Lower bounds from smaller clusters, for a negative biexciton with hole masses 3 and 1 and electron masses 10, 3 and 3 in a plane

Five point charges move in a continuous plane, with H = Σ pᵢ²/2mᵢ + Σᵢ<ⱼ qᵢqⱼ/rᵢⱼ and ħ = 1. Particles 1 to 5 have charges −1, +1, −1, −1, +1 and masses 10, 3, 3, 3, 1. E is the bottom of the spectrum, at zero total momentum, with identical particles symmetric in space. Labels such as 12 name groups of particles. Bound E by splitting H.

Bounds are rounded outwards (lower ones down, upper ones up). Gaps, and percentages of them, come from the printed numbers.

If H is split into pieces, E is at least the sum of their ground energies. An attraction −g/r with kinetic energy νk²/2, where the momentum k is conjugate to the separation, has the ground energy −2g²/ν. An isolated pair has ν = 1/mᵢ + 1/mⱼ:
attracting pairs | g | ν | energy alone
12 | 1 | 13/30 | −60/13
15 | 1 | 1.1 | −20/11
23, 24 | 1 | 2/3 | −3
35, 45 | 1 | 4/3 | −1.5

Drop the repulsions (13, 14, 25, 34) and divide each particle's kinetic energy equally among its attractions. Rounded down, the pairs get ν₁₂ = 0.1611; ν₁₅ = 0.3833; ν₂₃ = ν₂₄ = 5/18; ν₃₅ = ν₄₅ = 0.5, so E ≥ −2[1/0.1611 + 1/0.3833 + 2 × 1/(5/18) + 2 × 1/0.5] ≥ −40.033. Better, particle 1 gives 0.75 to 12 and 0.25 to 15; 2 gives 0.82 to 12, 0.09 to 23 and 0.09 to 24; 3 gives 0.96 to 23 and 0.04 to 35; 4 gives 0.96 to 24 and 0.04 to 45; 5 gives 0.32 to 15, 0.34 to 35 and 0.34 to 45. Then ν₁₂ = 0.3483; ν₁₅ = 0.345; ν₂₃ = ν₂₄ = 0.35; ν₃₅ = ν₄₅ = 0.3533, and E ≥ −2[1/0.3483 + 1/0.345 + 2 × 1/0.35 + 2 × 1/0.3533] ≥ −34.290.

At zero total momentum p₁ can be eliminated, and any combination Σcₙpₙ with cⱼ − cᵢ = 1 (and c₁ = 0) is conjugate to the separation of i and j. A semidefinite program picks
k₁₂ = p₂ + 0.49p₃ + 0.49p₄ + 0.32p₅, ν₁₂ = 0.343
k₁₅ = 0.12p₂ + 0.23p₃ + 0.23p₄ + p₅, ν₁₅ = 0.552
k₂₃ = −0.29p₂ + 0.71p₃ + 0.15p₅, ν₂₃ = 0.46
k₂₄ = −0.29p₂ + 0.71p₄ + 0.15p₅, ν₂₄ = 0.46
k₃₅ = −0.05p₂ − 0.37p₃ + 0.03p₄ + 0.63p₅, ν₃₅ = 0.612
k₄₅ = −0.05p₂ + 0.03p₃ − 0.37p₄ + 0.63p₅, ν₄₅ = 0.612
To three decimals, Σνk² is 0.431p₂² + 0.428p₃² + 0.428p₄² + 1.094p₅² + 0.198p₂·p₃ + 0.198p₂·p₄ + 0.195p₂·p₅ + 0.196p₃·p₄ + 0.197p₃·p₅ + 0.197p₄·p₅, and twice the kinetic energy is 0.433p₂² + 0.433p₃² + 0.433p₄² + 1.1p₅² + 0.2p₂·p₃ + 0.2p₂·p₄ + 0.2p₂·p₅ + 0.2p₃·p₄ + 0.2p₃·p₅ + 0.2p₄·p₅. Unrounded, the latter minus the former is positive semidefinite. So E ≥ −2[1/0.343 + 1/0.552 + 2 × 1/0.46 + 2 × 1/0.612] ≥ −24.686.

A triple can also keep part of a repulsion. Each takes a positive part of the kinetic form, which fixes its three ν (rounded here, with their shares of the isolated values; the rest of each is spent in triples that lack that pair). Its energy is at least inf (hφ)/φ for its Hamiltonian h and any φ > 0 (Barta). Here log φ is a polynomial of 255 terms in compactified distances, and Bernstein expansions verify the infimum. With optimized shares:
125: potential −0.24/r₁₂ − 0.41/r₁₅ + 0.41/r₂₅, with ν₁₂ = 0.09864 (23%), ν₁₅ = 0.27145 (25%), ν₂₅ = 0.09076 (6.8%). Its pair 15 alone would have −1.239, and the triple is above −1.2607.
123 (and likewise 124): potential −0.38/r₁₂ − 0.54/r₂₃ + 0.63/r₁₃, with ν₁₂ = 0.1580 (36%), ν₂₃ = 0.3150 (47%), ν₁₃ = 0.0616 (14%). Its pair 23 alone would have −1.851, and the triple is above −1.8803.
234: potential −0.28/r₂₃ − 0.28/r₂₄ + 0.37/r₃₄, with ν₂₃ = 0.1629 (24%), ν₂₄ = 0.1629 (24%), ν₃₄ = 0.0506 (7.6%). Its pair 23 alone would have −0.9626, and the triple is above −0.9753.
235 (and likewise 245): potential −0.18/r₂₃ − 0.25/r₃₅ + 0.295/r₂₅, with ν₂₃ = 0.1228 (18%), ν₃₅ = 0.2222 (17%), ν₂₅ = 0.0229 (1.7%). Its pair 35 alone would have −0.5626, and the triple is above −0.5696.
135 (and likewise 145): potential −0.295/r₁₅ − 0.32/r₃₅ + 0.37/r₁₃, with ν₁₅ = 0.2652 (24%), ν₃₅ = 0.3243 (24%), ν₁₃ = 0.0121 (2.8%). Its pair 15 alone would have −0.6563, and the triple is above −0.7526.
345: potential −0.43/r₃₅ − 0.43/r₄₅ + 0.63/r₃₄, with ν₃₅ = 0.3953 (30%), ν₄₅ = 0.3953 (30%), ν₃₄ = 0.0116 (1.7%). Its pair 35 alone would have −0.9355, and the triple is above −0.9419.
So E ≥ −1.2607 − 2 × 1.8803 − 0.9753 − 2 × 0.5696 − 2 × 0.7526 − 0.9419 ≥ −9.583.

From above, 300 correlated Gaussians give E ≤ −6.679, in ball arithmetic. Relative to that energy:
pieces | E ≥ | gap | seconds
pairs, equal shares | −40.033 | 499% | –
pairs, tuned shares | −34.290 | 413% | –
pairs, mixed momenta | −24.686 | 270% | 0.04
triples | −9.583 | 43% | 280
Thus −9.583 ≤ E ≤ −6.679, from the row for triples. Triples close 84% of the gap that pairs leave.

The rest is uncertified. The triples' own trial energies add up to −9.456, so up to about 4.4% of their gap comes from bounding them, and the rest from the splitting. With the repulsions dropped, the best triples would give about −23.4. In the Gaussian state the repulsion is 3.66 (13, 14), 1.95 (25) and 1.24 (34), or 38% of the pairs' gap of 18.007. Each triple's mean in that state exceeds its bound. The last column is the loss, relative to |E|, of the best splitting without that triple and its copies.
triple | mean | excess, over all copies | loss without it
125 | −1.0232 | 0.2375 | 8.5%
123 (×2) | −1.6441 | 0.4724 | 40%
234 | −0.5452 | 0.4301 | 7.8%
235 (×2) | −0.2088 | 0.7216 | 11%
135 (×2) | −0.3664 | 0.7724 | 17%
345 | −0.6727 | 0.2692 | 12%

The relaxations' optimal ⟨1/r⟩, beside the Gaussian state's:
pairs | coupling | pairs' optimum | triples' optimum | Gaussians
12 | −1 | 11.7 | 6.2 | 8.00
13, 14 | +1 | dropped | 1.4 | 1.83
15 | −1 | 7.25 | 3.6 | 2.35
23, 24 | −1 | 8.70 | 4.1 | 2.53
25 | +1 | dropped | 1.2 | 1.95
34 | +1 | dropped | 1.1 | 1.24
35, 45 | −1 | 6.54 | 3.0 | 2.39